Weighted clusters for the spin-1/2 ring-exchange model on the maple-leaf lattice, J = (1, 1, 1), K = 0.5

Spins 1/2 sit on the infinite maple-leaf lattice (3⁴.6). Its 2D cell has six sites (A1 to A6), and A4(0,−1) is A4 shifted by (0,−1) cells. Each cell's 15 bonds form three symmetry classes:
class 1, J₁ = 1: A1–A2, A1–A5, A2–A5, A3–A4, A3–A6, A4–A6 (making triangles)
class 2, J₂ = 1: A1–A4(0,−1), A2–A6, A3–A5(−1,0) (making dimers)
class 3, J₃ = 1: A1–A3(1,0), A1–A6(0,−1), A2–A3, A2–A4(0,−1), A4–A5(−1,0), A5–A6 (making hexagons)
H = Σ J Sᵢ·Sⱼ + K Σ R counts each bond once, with K = 0.5 and ħ = 1. Each cell has a term R on the rings A1–A2–A4(0,−1)–A6(0,−1), A1–A3(1,0)–A4(1,0)–A5 and A2–A3–A6–A5. It is the cyclic permutation of the four spins plus its inverse. Bound the ground-state energy per site, e.

Bounds are rounded outwards (lower ones down, upper ones up), and a tiny safety margin can shift even round values. Unless stated otherwise, gaps and percentages come from the printed numbers.

Let c₁, c₂, c₃ be the means of ⟨S·S⟩ over each class and r that of ⟨R⟩ over the rings. Then e = c₁ + 0.5 c₂ + c₃ + 0.25 r. One bond has S·S = −3/4, 1/4 at total spin 0, 1, with levels −0.75, 0.25. R lies between −2 and 2. Term by term, e ≥ −(5/2) × 0.75 − (1/2) × 1 = −2.3750.

Any state bounds e from above. These repeat a unit along the given cell vectors, perhaps with commuting or disjoint gates on top, so that interval arithmetic can evaluate them on the infinite lattice.
optimized unit | repeated by | e ≤
18 unentangled spins | (1,2) (1,−1) | −0.3349
two 12-site clusters | (2,0) (1,2) | −0.5569
one 16-site and one 8-site cluster joined by four 4-site and two 3-site gates | (2,0) (0,2) | −0.5758

For Anderson's cluster bound, spread one cell's total couplings, 6 for c₁, 3 for c₂, 6 for c₃ and 1.5 for r, over the matching terms in a cluster, to make an operator W. Averaged over its symmetry copies, ⟨W⟩ = 6e in the ground state, so e ≥ λ/6 for its lowest eigenvalue λ. The weights can be tuned, and other terms added with weights that cancel over equivalent places, since neither changes that average. These are six of 47 clusters tried with tuned weights, each the best trade-off of bound and simplicity in its size range, except III, picked as a weaker contrast:
I, a class-2 bond with two of its six neighbours and two further sites: A1, A4(0,−1), A2, A6(0,−1), A6, A2(0,−1)
II, A1 with its five neighbours and two further sites: A1, A3(1,0), A5, A2, A4(0,−1), A6(0,−1), A4(1,0), A6
III, a class-2 bond with its six neighbours and two further sites: A1, A4(0,−1), A2, A6(0,−1), A5, A3(0,−1), A3(1,0), A5(−1,−1), A6, A2(0,−1)
IV, A1 with its five neighbours and five further sites: A1, A3(1,0), A5, A2, A4(0,−1), A6(0,−1), A4(1,0), A6(1,0), A2(1,0), A6, A3
V, a triangle with its seven neighbours and three further sites: A1, A5, A3(1,0), A4(1,0), A2, A6(1,0), A2(1,0), A4(0,−1), A6(0,−1), A6, A3, A1(1,1), A5(1,0)
VI, a triangle with its seven neighbours and four further sites: A1, A5, A3(1,0), A4(1,0), A2, A6(1,0), A2(1,0), A4(0,−1), A6(0,−1), A6, A3, A1(1,1), A5(1,0), A3(0,−1)

The table has certified lower bounds on e, with the number of free weights in brackets. The gap is from a row's best bound to the best trial state's energy, relative to 0.6383, that state's depth below the infinite-temperature energy 0.0625.
cluster | sites | bonds by class | equal weights | tuned weights | added pair terms | added four-site terms | gap | seconds
I | 6 | 2+3+2 | −1.0417 | −0.8751 (1) | none free | none free | 47% | <0.1
II | 8 | 5+3+5 | −0.8488 | −0.7456 (11) | −0.7421 (19) | −0.7223 (109) | 23% | 0.6
III | 10 | 6+5+6 | −0.9971 | −0.8567 (6) | −0.8517 (10) | −0.8065 (40) | 36% | 0.9
IV | 11 | 8+4+7 | −0.8069 | −0.7209 (18) | −0.7145 (38) | not run | 22% | 3
V | 13 | 9+5+9 | −0.7807 | −0.7023 (23) | −0.6969 (57) | not run | 19% | 15
VI | 14 | 11+5+9 | −0.7873 | −0.7022 (25) | −0.6957 (67) | not run | 19% | 24
On VI, tuned weights close 40% of the gap from −0.7873 and added pair terms 3.1%. The 8 sites of II beat the 10 of III by 0.0842.

Number the sites of II from 1 to 8. Each row's terms share its weight evenly.
for | terms | equal weight | mean in a ground state of that W | tuned weight
c₁ | 1–3 | 1.2 | −0.064 | 2.116
c₁ | 1–4 | 1.2 | −0.110 | 1.766
c₁ | 2–7 | 1.2 | −0.519 | 0.883
c₁ | 3–4 | 1.2 | 0.043 | 0.474
c₁ | 5–6 | 1.2 | −0.385 | 0.761
c₂ | 1–5 | 1 | 0.172 | 1.455
c₂ | 2–3 | 1 | 0.175 | 1.52
c₂ | 4–8 | 1 | −0.176 | 0.025
c₃ | 1–2 | 1.2 | −0.195 | 2.235
c₃ | 1–6 | 1.2 | −0.117 | 1.804
c₃ | 3–7 | 1.2 | −0.167 | 1.096
c₃ | 3–8 | 1.2 | −0.523 | 0.089
c₃ | 4–5 | 1.2 | −0.338 | 0.776
r | 1–2–7–3 | 0.75 | −1.546 | 0.762
r | 1–4–5–6 | 0.75 | −1.673 | 0.738
Equal weights let c₁ be −0.519 on 2–7 but 0.043 on the equivalent 3–4. Tuning gives these two terms the weights 0.88 and 0.47, and both means become −0.192 in a mixture of the tuned W's lowest states. For total Sᶻ = 0, 1, 2, 3, 4, W's lowest levels are −4.4732, −4.4732, −4.4700, −2.8564, 6.7500. With these rounded weights, interval Cholesky factorization proves W ≥ −4.4733, so e ≥ −0.7456.

That optimum still tells apart operators that the lattice makes equivalent. Added terms equalize the sets (a), (b) and (c) in turn, each the best of up to four tried, using five of the eight further free weights.
set | added terms | mean just before its turn | weight
(a) | S·S on 2–5 | 0.028 | 0.092
(a) | S·S on 2–8 | −0.316 | −0.125
(a) | S·S on 5–8 | −0.035 | 0.033
(b) | S·S on 1–8 | −0.001 | −0.052
(b) | S·S on 2–4 | −0.082 | −0.121
(b) | S·S on 3–5 | 0.025 | 0.173
(c) | S·S on 3–6 | −0.051 | −0.121
(c) | S·S on 4–7 | 0.016 | 0.121
The 15 earlier weights are now 1.947, 1.713, 0.861, 0.604, 0.875, 1.564, 1.398, 0.038, 2.011, 1.784, 1.121, 0.194, 0.89, 0.796, 0.704. With this rounding, W ≥ −4.4541, so e ≥ −0.7424, a gain of 0.0032. With unrounded weights, the three steps bring 41%, 36% and 23% of the gain. The table's −0.7421 comes from a separate certificate, with all 19 free weights tuned to seven decimals.

The best lower bound is the table's entry for VI with added pair terms, whose certificate isn't printed. So −0.6957 ≤ e ≤ −0.5758, which is 0.2409 to 0.3608 below the unentangled state's −0.3349. Diagonalizing 18 sites with periods (1,2) (1,−1) gives an uncertified −0.6345.
uncertified mean | optimum of cluster VI | best trial state | difference × coefficient in e
c₁ | −0.1698 | −0.2019 | −0.0321
c₂ | 0.0248 | 0.0008 | −0.0120
c₃ | −0.2279 | −0.1658 | 0.0621
r | −1.2412 | −0.8342 | 0.1018
The last column adds up to 0.1198, which differs from cluster VI's gap of 0.1199 owing to rounding.

Retuning cluster V, without added terms, at other values of K gives these bounds, beside its uncertified means:
K | e ≥ | c₁ | c₂ | c₃ | r
−0.1 | −0.6055 | −0.18 | 0.01 | −0.40 | 0.63
0.1 | −0.5556 | −0.16 | 0.01 | −0.41 | 0.31
0.3 | −0.5817 | −0.18 | 0.07 | −0.27 | −1.11
0.7 | −0.8283 | −0.18 | 0.07 | −0.24 | −1.27
0.9 | −0.9567 | −0.18 | 0.07 | −0.23 | −1.29
1.3 | −1.2169 | −0.17 | 0.05 | −0.22 | −1.31
Used as a trial state at another K, the original ground state has energy e + (0.5 r)(K − 0.5), which can't be below that row's bound. Since e ≤ −0.5758, K = 1.3 gives r ≥ (−1.2169 + 0.5758)/0.4 ≥ −1.603 and K = 0.1 gives r ≤ (−0.5556 + 0.5758)/(−0.2) ≤ −0.101.